Bound states of a network with two attractive vertices and three leads

The wires are BC of length 1; AB, AD, CE, DF, EF of length 2. Half-infinite leads start at B (three of them). A continuous ψ has the energy ∫ψ′² + Σαψ(vertex)², with α = −1/2 at A and E; α = 0 at B; α = 1 at F; α = 3 at C and D. Count the levels λ = −κ² below the continuum, and bound them.

Bounds on λ and κ are rounded outwards (lower ones down, upper ones up).

For given vertex values, named after the vertices, the least energy is approached with ψ linear on the wires and nearly constant on the leads:

A²/2 + 3B²/2 + 9C²/2 + 4D² + E²/2 + 2F² − AB − AD − 2BC − CE − DF − EF
= (1/2)(A − B − D)² + (B − C − D/2)² + (7/2)(C − D/7 − E/7)² + (89/28)(D − 2E/89 − 14F/89)² + (38/89)(E − 91F/76)² + (199/152)F².

No square is negative, so nothing lies below zero.

Cutting every wire at its midpoint lowers all levels, and forcing ψ = 0 at a vertex's neighbours raises the lowest. Either way, each attractive vertex is left at the centre of a star, whose κ solves one equation.

vertex | cut star | pinned star
A, E | κ[2 tanh(κ)] = 1/2, κ ≤ 0.522 | unbound: Σ1/ℓ = 1 ≥ 1/2

So the stars only exclude levels below −0.273.

With R the inverse of the zero-energy form's matrix, changing one α by −1/Rᵥᵥ makes that form singular, and a level passes through zero.

vertex | α | Rᵥᵥ | the count becomes
A | −1/2 | 872/199 | 1 for α < −635/872 ≈ −0.728
B | 0 | 306/199 | 1 for α < −199/306 ≈ −0.650
C | 3 | 74/199 | 1 for α < 23/74 ≈ 0.311
D | 3 | 68/199 | 1 for α < 5/68 ≈ 0.0735
E | −1/2 | 684/199 | 1 for α < −541/684 ≈ −0.791
F | 1 | 152/199 | 1 for α < −47/152 ≈ −0.309